A particle in a convex octagon

The vertices are A(0, 0), B(8, 0), C(10, 1), D(10, 2), E(9, 6), F(7, 8), G(3, 9) and H(2, 7). Bound the lowest eigenvalue λ of the continuum −∇² with hard walls.

Bounds are rounded outwards (lower ones down, upper ones up), and mean energies are rounded up. Gaps and errors come from the printed bounds.

Each side has a linear function d that vanishes on it, and a point's distance from it is d/|∇d|.

side | function | length | value at (5, 4) | length/distance
AB | d₁ = y | 8 | 4 | 2
BC | d₂ = 2y + 8 − x | √5 | 11 | 5/11
CD | d₃ = 10 − x | 1 | 5 | 1/5
DE | d₄ = 42 − 4x − y | √17 | 18 | 17/18
EF | d₅ = 15 − x − y | 2√2 | 6 | 2/3
FG | d₆ = 39 − x − 4y | √17 | 18 | 17/18
GH | d₇ = 2x + 3 − y | √5 | 9 | 5/9
HA | d₈ = 7x − 2y | √53 | 27 | 53/27

The area is S = 66, the perimeter P = 31.827, and the last column adds up to Q = 7.7286. As 9d₁ + 7d₅ + d₈ = 105, the inradius is R ≤ 105/(9 + 7√2 + √53) ≤ 4.011. With j = 2.4048255… the first zero of J₀, the classical inequalities for convex regions give:

name | inequality | bound
Hersch | λ ≥ (π/2R)² | 0.1533
Makai | λ ≥ (πP/4S)² | 0.1434
Faber–Krahn | λ ≥ πj²/S | 0.2752
Pólya–Szegő | λ ≤ j²Q/2S | 0.3387
Pólya | λ ≤ (πP/2S)² | 0.5738

Next, |∇ψ|² = (∂yψ)² + (∂xψ)². The longest chords in these directions are 9×(0, 1) (between G and (3, 0)) and (68/7)×(1, 0) (between C and (2/7, 1)). On a chord t×v, the squared derivative along v costs at least π²/t², so λ ≥ π²(1/81 + 49/4624) ≥ 0.2264.

Barta's bound is the infimum of −∇²φ/φ for a positive φ. With φ = d₁ d₃^0.1 d₄^0.8 d₅^0.1 d₆^0.7 d₈ that ratio is

0.09/d₃² + 2.72/d₄² + 0.18/d₅² + 3.57/d₆² + 1.6/(d₁d₄) + 0.2/(d₁d₅) + 5.6/(d₁d₆) + 4/(d₁d₈) − 0.64/(d₃d₄) − 0.02/(d₃d₅) − 0.14/(d₃d₆) + 1.4/(d₃d₈) − 0.8/(d₄d₅) − 8.96/(d₄d₆) + 41.6/(d₄d₈) − 0.7/(d₅d₆) + 1/(d₅d₈) − 1.4/(d₆d₈).

Exact Bernstein coefficients on 16 triangles show it to be at least 0.215. At (5.8, 4.6), where d = (4.6, 11.4, 4.2, 14.2, 4.6, 14.8, 10, 31.4), it is 0.2159. This bound is below Faber–Krahn's.

Crouzeix–Raviart elements prove λ₂ ≥ 0.720, so Temple's bound is mean − variance/(0.720 − mean). The trial states are d₁d₂d₃d₄d₅d₆d₇d₈ times a polynomial. The mean energy and variance below belong to the polynomial that is best for Temple, and Rayleigh's upper bound has its own.

degree | terms | mean | variance | Temple | Rayleigh | gap/Rayleigh | time
0 | 1 | 0.4164 | 0.1065 | 0.0656 | 0.4164 | 84% | 10 ms
1 | 3 | 0.3714 | 0.0847 | 0.1284 | 0.3589 | 64% | 10 ms
2 | 6 | 0.3724 | 0.0720 | 0.1652 | 0.3300 | 50% | 10 ms
4 | 15 | 0.3882 | 0.06153 | 0.2027 | 0.3108 | 35% | 20 ms
6 | 28 | 0.40271 | 0.05424 | 0.2317 | 0.3039 | 24% | 40 ms
8 | 45 | 0.4093 | 0.04988 | 0.2487 | 0.3013 | 17% | 60 ms

Lehmann–Goerisch with 1386 quintic finite-element functions gives 0.2993215 ≤ λ ≤ 0.2993217. Measured from the latter, Temple's error at degree 8 is about 26 times Rayleigh's. At H, with 169.4°, ψ grows as r^1.06, but these polynomials as r².